Raising a lower bound one three-body moment at a time: 3 electrons in 4 orbitals of the radical [BH2][Al][F] with its Al–F bond stretched to 2.80 Å

The radical AlBFH₂ (SMILES [BH2][Al][F]), with its Al–F bond stretched from 1.66 to 2.80 Å. Its heavy atoms lie in the xy plane. Bond lengths in Å: B–Al 1.95. We keep 3 electrons in 4 localized ROHF/def2-SVP orbitals of the doublet, and freeze the other 26. Filled in the mean field: 1 = σ(B–Al). Half filled: 2 = π(B–Al). Empty: 3 = pz(Al), 4 = σ*(B–Al).

Let a_p and b_p remove an up and a down electron from orbital p, and E_pq = a_p†a_q + b_p†b_q. Then H = Σ h_pq E_pq + ½ Σ (pq|rs) (E_pq E_rs − δ_qr E_ps) is defined by these rounded integrals, with h_pq = h_qp and (pq|rs) = (qp|rs) = (rs|pq). Any others are set to zero. That can drop small repulsion integrals, apart from their mean field, which we add to h. With that and the rounding, this H is only a model of the active space. Energies are in millihartree.
h11 = −1327, h22 = −938, h33 = −793, h44 = −686, h12 = −45, h14 = −30, h24 = −46
(11|11) = 447, (11|22) = 335, (11|33) = 301, (11|44) = 388, (22|22) = 314, (22|33) = 262, (22|44) = 305, (33|33) = 314, (33|44) = 268, (44|44) = 382
(12|12) = 60, (13|13) = 37, (14|14) = 70, (23|23) = 20, (24|24) = 23, (34|34) = 21
(11|12) = 38, (11|14) = 19, (11|24) = 33, (22|12) = 8, (22|14) = 18, (22|24) = 24, (33|12) = −17, (33|14) = −31, (33|24) = 3, (44|12) = 46, (44|14) = 39, (44|24) = 32
(12|14) = 19, (12|24) = 14, (13|23) = −19, (13|34) = −24, (14|24) = 26, (23|34) = 8

E₀ is the lowest energy of this finite-basis H for N↑ = 2 up and N↓ = 1 down electrons. Write u_p = a_p†a_p and d_p = b_p†b_p for the occupations. ⟨H⟩ is linear in the moments, the expectation values of normal-ordered products, which make up the reduced density matrices (RDMs). As H is real, we can take the state to be real, so that a product and its adjoint have the same moment. Minimizing ⟨H⟩ over all values of the moments that meet a chosen set of necessary conditions is a semidefinite program, and gives a lower bound (the variational 2-RDM method, or bootstrap).

The N-representability conditions that we impose are:
- Sum rules: ⟨(N↑ − 2)X⟩ = ⟨(N↓ − 1)X⟩ = 0, where X is 1, a_p†a_q or b_p†b_q.
- Products of occupations have the moments of some probability distribution over determinants. Any other moment has the box bounds ±0.5.
- The square O†O has ⟨O†O⟩ ≥ 0 for every real combination O of the operators in a chosen basis, so that their moment matrix ⟨A†B⟩ is positive semidefinite. It has a block for each way of changing N↑ and N↓: a†a (with b†b and 1), a†b, b†a, aa, ba, bb, a†a†, a†b†, b†b†, a, b, a† and b†. Complete blocks give the P (pair), Q (hole pair) and G (particle–hole) conditions.

This H is small enough to diagonalize, so we do that first. To make a trial state, we take the main kets of the exact lowest state, and optimize and round their amplitudes. This trial state, which we don't normalize, gives an upper bound. In its kets, pq creates the singlet pair a_p†b_q† + a_q†b_p†, pp creates a_p†b_p†, and a lone p creates a_p†.
ψ = 200|11 2⟩ − 12|44 2⟩ − 9|33 1⟩ − 9|33 2⟩ + 6|44 1⟩ + 5|24 1⟩ + 4|22 4⟩ + 2|14 2⟩
Its energy is U ≈ −2543.269, and its correlation energy, counted from its first ket, is 8.3. The orbitals hold 1.98, 1.00, 0.01 and 0.01 electrons. By the gap we mean U minus the lower bound, and by a gain or loss a rise or fall of the lower bound.

Let T be a product that moves one or two electrons, and let Π project on a pattern of occupations of some spin orbitals that T leaves alone, its spectators. The Cauchy–Schwarz inequality gives |⟨ΠT⟩| ≤ √(⟨ΠT†T⟩⟨ΠTT†⟩), which is the condition from a 2×2 moment matrix. For T = a1†a2, say, T†T = u2(1 − u1) and TT† = u1(1 − u2). So the right side has the probabilities of the determinants that ΠT acts on and leads to, and our distribution gives both. With one spectator for a T that moves two electrons, or two for a T that moves one, the left sides for all the patterns share a single new three-body moment z: the average of T times the spectators' occupations. Each confines z to an interval, and if the intervals don't meet, the minimizer is ruled out.

We start with an empty basis. We also impose all these inequalities whose left sides have only one- and two-body moments: those with no spectator, and with one for a T that moves one electron, leaving out any whose ΠT vanishes on every determinant. The bound is then −2552.78.

At each step we add one three-body moment with its inequalities. A candidate's conflict is the highest lower end of its intervals minus the lowest upper end, which is never positive in a true state. We work it out for every new moment whose patterns can all occur. Where it is positive, we shortlist the moments with the largest conflicts, the best by a cheap score that uses ψ, and a few at random. We try each candidate by solving again, and keep the best. Those that we show or work through are picked afterwards: the winner, and a random sample of the others. Choices are made before rounding, and ties or very near ties are broken arbitrarily. Gains, losses and computed bounds follow from the rounded gaps, so a very small gain or loss shows as zero. Moments, matrix entries, weights and other diagnostics are each rounded from unrounded values, so they can disagree in the last digits, or show as zero when small. Numbers are computed in floating point unless they are called proved. Proved bounds are rounded outwards, and the windows between them come from the printed numbers, as do percentages. By the minimizer we mean the optimal moments, taken near their analytic centre if they aren't unique.

Step 1. The gap is 9.51. We try 14 candidates, and show 9.
The off-diagonal moments that lower the minimizer's energy most, relative to ψ, are ⟨a1†b1†b4a4⟩ = −0.092 (−0.059 in ψ; coefficient 140 in ⟨H⟩, counting every term with this moment), ⟨d4b1†b2⟩ = −0.11 (0.00 in ψ; coefficient 40 in ⟨H⟩), ⟨a2†b1†b4a4⟩ = −0.09 (−0.03 in ψ; coefficient 52 in ⟨H⟩) and ⟨a1†a4⟩ = 0.042 (0.011 in ψ; coefficient −60 in ⟨H⟩).
The minimizer's likeliest determinants have these probabilities (and in ψ): u1u2d1 0.96 (0.99), u1u2d2 0.0090 (0.0000), u3u4d4 0.0085 (0.0000), u1u3d1 0.0077 (0.0000), u3u4d3 0.0023 (0.0000), u3u4d2 0.0021 (0.0000), u1u4d2 0.0013 (0.0006).
Take T = a1†b1†b4a4 and z = ⟨u2T⟩. The minimizer has ⟨T⟩ = −0.092 (−0.059 in ψ; coefficient 140 in ⟨H⟩).
For u2 = 1, |z| ≤ √(0.00024 × 0.96) = 0.015.
For u2 = 0, |⟨T⟩ − z| ≤ √(0.0085 × 0.0077) = 0.008, so −0.100 ≤ z ≤ −0.084.
The conflict is 0.069, and adding z gains 3.00.
Other candidates:
T | spectators | conflict | gain
a2†a4 | u1, d2 | 0.024 | 0.06
a2†a4 | u3, d2 | 0.024 | 0.06
b1†b4 | u1, u2 | 0.0013 | 0.00
a1†b1†b3a3 | u2 | 0.025 | 0.35
a1†b1†b4a4 | u3 | 0.069 | 3.00
a2†b1†b3a3 | u1 | 0.024 | 0.31
a2†b1†b4a4 | u3 | 0.090 | 2.88
a2†b4†b2a4 | u1 | 0.00064 | 0.02
We keep T = a1†b1†b4a4 with spectator u2.

Step 2. The gap is 6.51. We try 15 candidates, and show 9.
Take T = a1†b1†b3a3 and z = ⟨u2T⟩. The minimizer has ⟨T⟩ = −0.058 (−0.045 in ψ; coefficient 74 in ⟨H⟩).
For u2 = 1, |z| ≤ √(0.00143 × 0.97) = 0.037.
For u2 = 0, |⟨T⟩ − z| ≤ √(0.0021 × 0) = 0.000, so −0.058 ≤ z ≤ −0.058.
The conflict is 0.021, and adding z gains 0.32.
Other candidates:
T | spectators | conflict | gain
a2†a4 | u3, d1 | 0.017 | 0.01
a1†b1†b2a4 | u2 | 0.018 | 0.10
a1†b1†b2a4 | u3 | 0.018 | 0.10
a1†b1†b3a3 | u4 | 0.021 | 0.32
a2†b1†b2a4 | u3 | 0.018 | 0.11
a2†b1†b3a3 | u1 | 0.019 | 0.27
a2†b1†b3a3 | u4 | 0.019 | 0.27
a2†b4†b2a4 | u3 | 0.00028 | 0.00
We keep T = a1†b1†b3a3 with spectator u2.

Step 3. The gap is 6.19. We try 15 candidates, and show 10.
Off the diagonal, the energy is lowered most by ⟨d4b1†b2⟩ = −0.11 (0.00 in ψ; coefficient 40 in ⟨H⟩), ⟨a1†b1†b4a4⟩ = −0.074 (−0.059 in ψ; coefficient 140 in ⟨H⟩), ⟨a1†a4⟩ = 0.040 (0.011 in ψ; coefficient −60 in ⟨H⟩) and ⟨a1†b1†b2a4⟩ = −0.052 (−0.020 in ψ; coefficient 38 in ⟨H⟩).
(a) Take T = b1†b2 and z = ⟨u1u2T⟩. The minimizer has ⟨T⟩ = 0.00000 (−0.00020 in ψ; coefficient −90 in ⟨H⟩), ⟨u1T⟩ = −0.00199 (0.0000 in ψ; coefficient 76 in ⟨H⟩) and ⟨u2T⟩ = −0.00065 (−0.0002 in ψ; coefficient 16 in ⟨H⟩).
For u1 = 1 and u2 = 1, |z| ≤ √(0.005123 × 0.9659) = 0.07034.
For u1 = 1 and u2 = 0, |⟨u1T⟩ − z| ≤ √(0.003727 × 0.00751) = 0.00529, so −0.00728 ≤ z ≤ 0.00330.
For u1 = 0 and u2 = 1, |⟨u2T⟩ − z| ≤ √(0.000877 × 0.00123) = 0.00104, so −0.00169 ≤ z ≤ 0.00039.
For u1 = 0 and u2 = 0, |⟨T⟩ − ⟨u1T⟩ − ⟨u2T⟩ + z| ≤ √(0.00192 × 0.000178) = 0.00058, so −0.00322 ≤ z ≤ −0.00206.
The conflict is 0.00037, and adding z gains 0.01.
(b) Take T = a1†b1†b2a4 and z = ⟨u3T⟩. The minimizer has ⟨T⟩ = −0.0522 (−0.020 in ψ; coefficient 38 in ⟨H⟩).
For u3 = 1, |z| ≤ √(0.00192 × 0.0073) = 0.0037.
For u3 = 0, |⟨T⟩ − z| ≤ √(0.000877 × 0.966) = 0.0291, so −0.0813 ≤ z ≤ −0.0231.
The conflict is 0.0194, and adding z gains 0.12.
Other candidates:
T | spectators | conflict | gain
a1†a2 | u4, d2 | 0.0037 | 0.08
a2†a4 | u1, d1 | 0.0056 | 0.00
a2†a4 | u3, d1 | 0.0056 | 0.00
b1†b2 | u1, u4 | 0.0041 | 0.21
b1†b4 | u1, u4 | 0.0059 | 0.01
a1†b1†b2a4 | u2 | 0.019 | 0.12
a2†b1†b4a4 | u1 | 0.011 | 0.13
a2†b1†b4a4 | u3 | 0.011 | 0.13
We keep T = b1†b2 with spectators u1 and u4.

Step 4. The gap is 5.98. We try 14 candidates, and show 7.
The minimizer's likeliest determinants have these probabilities (and in ψ): u1u2d1 0.97 (0.99), u1u3d1 0.0067 (0.0000), u1u2d2 0.0053 (0.0000), u2u4d4 0.0053 (0.0036), u2u3d3 0.0029 (0.0020), u1u3d3 0.0026 (0.0020), u1u4d2 0.0019 (0.0006).
Take T = a2†b1†b2a4 and z = ⟨u1T⟩. The minimizer has ⟨T⟩ = −0.0588 (−0.025 in ψ; coefficient 28 in ⟨H⟩).
For u1 = 1, |z| ≤ √(0.001874 × 0.968) = 0.0426.
For u1 = 0, |⟨T⟩ − z| ≤ √(0.0017 × 0) = 0.0000, so −0.0588 ≤ z ≤ −0.0588.
The conflict is 0.0162, and adding z gains 0.12.
Other candidates:
T | spectators | conflict | gain
a1†a2 | u3, d2 | 0.0034 | 0.07
a1†a2 | u4, d2 | 0.0034 | 0.07
a1†b1†b2a4 | u3 | 0.019 | 0.11
a2†b1†b2a4 | u3 | 0.016 | 0.12
a2†b1†b4a4 | u1 | 0.011 | 0.11
a2†b1†b4a4 | u3 | 0.011 | 0.11
We keep T = a2†b1†b2a4 with spectator u1.

Step 5. The gap is 5.86. We try 15 candidates, and show 10.
Off the diagonal, the energy is lowered most by ⟨d4b1†b2⟩ = −0.11 (0.00 in ψ; coefficient 40 in ⟨H⟩), ⟨a1†b1†b4a4⟩ = −0.075 (−0.059 in ψ; coefficient 140 in ⟨H⟩), ⟨d1a2†a4⟩ = −0.022 (0.000 in ψ; coefficient 66 in ⟨H⟩) and ⟨a1†a4⟩ = 0.034 (0.011 in ψ; coefficient −60 in ⟨H⟩).
(a) Take T = a1†a2 and z = ⟨u4d2T⟩. The minimizer has ⟨T⟩ = 0.0006 (−0.0003 in ψ; coefficient −90 in ⟨H⟩), ⟨u4T⟩ = −0.0058 (−0.002 in ψ; coefficient 40 in ⟨H⟩) and ⟨d2T⟩ = 0.0031 (0.000 in ψ; coefficient 16 in ⟨H⟩).
For u4 = 1 and d2 = 1, |z| ≤ √(0.00178 × 0.0029) = 0.0023.
For u4 = 1 and d2 = 0, |⟨u4T⟩ − z| ≤ √(0.0064 × 0.00129) = 0.0029, so −0.0087 ≤ z ≤ −0.0029.
For u4 = 0 and d2 = 1, |⟨d2T⟩ − z| ≤ √(0.00000076 × 0.0025) = 0.0000, so 0.0031 ≤ z ≤ 0.0031.
For u4 = 0 and d2 = 0, |⟨T⟩ − ⟨u4T⟩ − ⟨d2T⟩ + z| ≤ √(0.00294 × 0.0116) = 0.0058, so −0.0091 ≤ z ≤ 0.0025.
The conflict is 0.0060, and adding z gains 0.16.
(b) Take T = a1†b1†b2a2 and z = ⟨u4T⟩. The minimizer has ⟨T⟩ = −0.0041 (0.000 in ψ; coefficient 120 in ⟨H⟩).
For u4 = 1, |z| ≤ √(0.0018 × 0.00046) = 0.0009.
For u4 = 0, |⟨T⟩ − z| ≤ √(0.00000076 × 0.0089) = 0.0001, so −0.0042 ≤ z ≤ −0.0040.
The conflict is 0.0031, and adding z gains 0.20.
Other candidates:
T | spectators | conflict | gain
a1†a2 | u3, d1 | 0.0049 | 0.14
a1†a2 | u4, d1 | 0.0049 | 0.14
a2†a4 | u1, d3 | 0.0013 | 0.04
a1†b1†b4a2 | u3 | 0.0055 | 0.18
a1†b1†b4a2 | u4 | 0.0055 | 0.18
a2†b1†b4a4 | u3 | 0.014 | 0.20
b2†b4 | u1, u4 | 0.0035 | 0.05
a2†b4†b3a3 | u4 | 0.0026 | 0.04
We keep T = a1†b1†b2a2 with spectator u4.

Step 6. The gap is 5.66. We try 15 candidates, and show 10.
(a) Take T = a1†b1†b4a2 and z = ⟨u3T⟩. The minimizer has ⟨T⟩ = −0.0061 (0.000 in ψ; coefficient 38 in ⟨H⟩).
For u3 = 1, |z| ≤ √(0 × 0.0062) = 0.0000.
For u3 = 0, |⟨T⟩ − z| ≤ √(0.0053 × 0.00073) = 0.0020, so −0.0081 ≤ z ≤ −0.0041.
The conflict is 0.0041, and adding z gains 0.12.
(b) Take T = a2†b1†b4a4 and z = ⟨u3T⟩. The minimizer has ⟨T⟩ = −0.0420 (−0.030 in ψ; coefficient 52 in ⟨H⟩).
For u3 = 1, |z| ≤ √(0.00081 × 0.00012) = 0.0003.
For u3 = 0, |⟨T⟩ − z| ≤ √(0.001009 × 0.968) = 0.0313, so −0.0733 ≤ z ≤ −0.0107.
The conflict is 0.0104, and adding z gains 0.11.
Other candidates:
T | spectators | conflict | gain
a1†a2 | u3, d1 | 0.0040 | 0.10
a1†a2 | u4, d2 | 0.0043 | 0.10
b1†b2 | u2, u4 | 0.00026 | 0.00
b1†b4 | u1, u4 | 0.0051 | 0.02
a1†b1†b4a2 | u4 | 0.0041 | 0.12
a2†b1†b3a3 | u1 | 0.00052 | 0.01
a2†b1†b4a4 | u1 | 0.010 | 0.11
b2†b4 | u2, u3 | 0.0029 | 0.05
We keep T = a1†b1†b4a2 with spectator u3.

With 6 three-body moments, the bound is −2548.81 and the gap is 5.54. We stop here, because our limited search finds no candidate that gains much, though a wider one might. This is what each of the earlier moments is now worth:
T | spectators | gain when added | loss if removed now
a1†b1†b4a4 | u2 | 3.00 | 3.07
a1†b1†b3a3 | u2 | 0.32 | 0.34
b1†b2 | u1, u4 | 0.21 | 0.14
a2†b1†b2a4 | u1 | 0.12 | 0.27
a1†b1†b2a2 | u4 | 0.20 | 0.14
Adding all the 234 other such moments whose patterns can all occur would leave a gap of 5.36.
For comparison, complete P, Q and G conditions with our distribution over determinants but none of these inequalities would leave a gap of 0.063. Adding the T1 and T2 conditions as well, ⟨O†O + OO†⟩ ≥ 0 for every cubic O, would leave 0.063.

The sum-of-squares certificate for the conditions that we chose, rounded to rational numbers and verified in exact arithmetic, proves E₀ ≥ −2548.81.

With the trial state, we have proved −2548.81 ≤ E₀ ≤ −2543.26, a window of 5.55, or 67% of ψ's correlation energy. Our earlier diagonalization gave E₀ ≈ −2543.33, so the lower bound is off by 5.48 and the upper by 0.07.